Stark shift of HSLi at 30 kV/cm

Treat HSLi as a rigid rotor with principal axes a, b and c, ignoring nuclear spin. Its calculated dipole (B3LYP/def2-TZVPPD) is 6.87 D along the a axis and 0.51 D along the b axis. With no angular momentum about the field, a state is a function of the field's direction n = (x, y, z) in the frame (a, b, c). In GHz, with its rounded rotational constants, a coupling of 0.5034 per D·kV/cm and L = −i n×∇ on the unit sphere,

H = 289 L_x² + 18.9 L_y² + 17.7 L_z² − 104x − 8y.

Bound its lowest eigenvalue E, and how well 30 kV/cm orients the dipole. All claims are about this model, not about experiment.

Bounds, including derived ones and any figure marked "at least", are rounded outwards (lower ones down, upper ones up), and the field term's minimum is rounded down. Gaps and percentages come from the printed bounds.

The field term alone gives E ≥ −104.308. To use the kinetic energy, take Barta's bound E ≥ min Hψ/ψ with ψ = exp(k·n). The linear part of this local energy is (36.6k_x − 104)x + (306.7k_y − 8)y, when k_z = 0, and the rest is −289(n×k)_x² − 18.9(n×k)_y² − 17.7(n×k)_z². Cancelling the linear part, with k ≈ (2.84, 0.0261, 0), proves E ≥ −153, worse than before. The better choice k = (1.4, 0.023, 0) has

Hψ/ψ ≈ −52.76x − 0.946y − 0.009x² + 1.14xy − 34.692y² − 37.197z².

Add 37.2(x² + y² + z² − 1), which is zero, and complete the squares:

37.19(x + 0.01532y − 0.7093)² + 2.499(y − 0.02748)² + 0.003119z² − 55.914.

Done in exact fractions, this gives E ≥ −55.92.

From above, k = (1.65, 0.02, 0) has |⟨n⟩| = coth 2|k| − 1/(2|k|) = 0.699715, with |k| = 1.65012, and energy (0.699715/1.65012)(18.3·1.65² + 153.35·0.02² − 104·1.65 − 8·0.02). Hence E ≤ −51.68.

For a convergent ladder, keep the spherical harmonics up to J, and within the rest replace the field term by its minimum, about −104.308. That lowers H and leaves only shell J + 1 coupled; higher shells lie above 17.7(J + 2)(J + 3) − 104.308. At J = 0 the coupled levels solve E = −104²/[3(−67.7 − E)] − 8²/[3(202.4 − E)], the rest of shell 1 lies at 203.6, and the bound is the least of all these.

J | lower | Ritz (upper) | gap/|E| | time
0 | −103 | 0 | 198% | 4 ms
1 | −63 | −44 | 37% | 4 ms
2 | −52.29 | −51.45 | 1.6% | 6 ms
3 | −51.964 | −51.945 | 0.037% | 6 ms
4 | −51.95901 | −51.95883 | 0.00035% | 7 ms
5 | −51.958979 | −51.958977 | 3.8×10⁻⁶% | 8 ms

So the exponentials miss E by 7.6% from below and 0.54% from above, and the ladder passes them at J = 2 and J = 3. Second-order perturbation theory, −(104²/36.6 + 8²/306.7)/3 = −98.6, is too low by at least 46. Harmonic libration about the field, with quanta 60.77 and 65.38, gives half their sum less 104.308, or −41.23, too high by at least 10. Taken alone, the dipole along a gives [−51.918, −51.917] and the dipole along b gives [−0.069554, −0.069553]; their sum is too low by at least 0.027.

E is concave in the field, and its slope against the relative field is −√(104² + 8²)⟨cos⟩, for the angle between dipole and field. At 29.7 and 30.3 kV/cm it is at least −51.2311 and −52.6886, against at most −51.9589 midway. So (−51.2311 + 51.9589)/0.01 ≤ √(104² + 8²)⟨cos⟩ ≤ (−51.9589 + 52.6886)/0.01, and for HSLi ⟨cos⟩ lies in [0.6977, 0.6996]. The last Ritz state has ⟨n⟩ = (0.7, 0.01, 0), uncertified, for a dipole along (0.997, 0.077, 0). The next eigenvalue of this H, 36.6 above E without a field, lies in [47.73363, 47.73369] by the last row's matrices, which is 99.6926 to 99.6927 above it.

Gaps and ratios use the printed bounds unless stated. Intermediate decimals and uncertified values are each rounded from full precision, but the libration estimate uses the printed ones. The comparisons with E use the table's best bounds, which are tighter than the worked exponentials'.